Sums of squares for a spin-½ chain with XX, XZ, ZX and Z terms

Each site n ∈ ℤ has a spin ½, with Pauli matrices Xₙ, Yₙ, Zₙ, and

H = Σₙ [−XₙXₙ₊₁ − 2 (XₙZₙ₊₁ + ZₙXₙ₊₁) − 0.5 Zₙ].

Bound the ground-state energy per site, e, by writing H as a constant plus squares.

Bounds are rounded outwards (lower ones down, upper ones up), but values after ≈ are rounded to the nearest. Gaps come from the printed numbers.

Term by term, e ≥ −5.5. Anticommuting terms do better, with a term shared among its translates where that helps: (−X₁Z₂ − X₂Z₃)² = 2 and (−X₁X₂ − Z₁X₂ − Z₂X₃)² = 3, which leaves −0.5Z₁, so e ≥ −0.5 − √2 − √3 ≥ −3.647.

A square A†A has a nonnegative mean, and a Pauli string's lies in [−1, 1]. Write ≃ for equality once summed over translates.
A = 9Y₂ − 6iX₁X₂ + 3iY₂Y₃ + 7iZ₂Z₃ − iZ₁Z₃ has A†A = 176 − 108X₁Z₂ − 14Z₁Z₂ − 42X₂X₃ − 126X₂Z₃ ≃ 176 − 42X₁X₂ − 234X₁Z₂ − 14Z₁Z₂.
B = 2Y₂ − 8iX₂Z₃ + 5iY₂Y₃ + 3Y₂Z₃ + 5iZ₂Z₃ + 4iZ₁Z₃ has B†B = 143 − 30X₂ − 48Z₂ + 30X₃ + 12Z₃ − 64Z₁X₂ + 40Z₁Z₂ − 50X₂X₃ − 20X₂Z₃ − 80Z₂X₃ − 32Z₂Z₃ ≃ 143 − 36Z₁ − 50X₁X₂ − 20X₁Z₂ − 144Z₁X₂ + 8Z₁Z₂.
The summand of H is then ≃ (4/543) A†A + (5/362) B†B − 3553/1086 − (1/362) Z₁ − (2/181) Z₁X₂ − (4/543) Z₁Z₂, so e ≥ −3553/1086 − 1/362 − 2/181 − 4/543 = −596/181 ≈ −3.2928.

Matrix-product states of bond dimension χ give e ≤ −3.0887 (χ = 2) and −3.0916 (χ = 4 to 32). From its unrounded means, the best has ⟨A†A⟩ = 16.49 and ⟨B†B⟩ = 4.9. With their weights these contribute 0.121 + 0.068 = 0.189 to its excess of about 0.201 over −596/181, and the leftover strings the rest. The best product state found has −2.8783, which puts the correlation energy at about 0.2133. Gaps to −3.0916 below are fractions of that.

A semidefinite program finds the best squares built from all strings, of limited length, in a window of sites, with leftover terms of H bounded by their size:

most factors | most sites spanned | window | strings | e ≥ | gap | time
1 | 1 | 4 | 13 | −4.147 | 495% | 0.02 s
1 | 1 | 12 | 37 | −4.147 | 495% | 0.03 s
2 | 2 | 4 | 40 | −3.146 | 26% | 0.03 s
2 | 2 | 10 | 112 | −3.0966 | 2.3% | 0.4 s
2 | 3 | 6 | 100 | −3.0973 | 2.7% | 0.2 s
3 | 3 | 4 | 112 | −3.146 | 26% | 0.2 s
3 | 3 | 6 | 208 | −3.09571 | 1.9% | 2 s
2 | 3 | 10 | 184 | −3.0934 | 0.84% | 3 s

So −3.0934 ≤ e ≤ −3.0916. The lower bound comes from the row (2, 3, 10), by a separate certificate that is not printed. The row (2, 2, 10) falls from −3.0966 to −3.110 when the squares may not use Yₙ anywhere, −3.105 without Xₙ, −3.103 without ZₙZₙ₊₁, −3.103 without Zₙ, −3.1016 without XₙXₙ₊₁, −3.0978 without XₙYₙ₊₁, −3.0978 without YₙXₙ₊₁ and −3.0968 without the identity. Other strings, which it uses no more than these, were not tested.

uncertified mean | best row's optimum | trial state
XₙXₙ₊₁ | 0.425 | 0.427
XₙZₙ₊₁ | 0.593 | 0.592
ZₙXₙ₊₁ | 0.593 | 0.592
Zₙ | 0.589 | 0.594
ZₙZₙ₊₁ | 0.216 | 0.219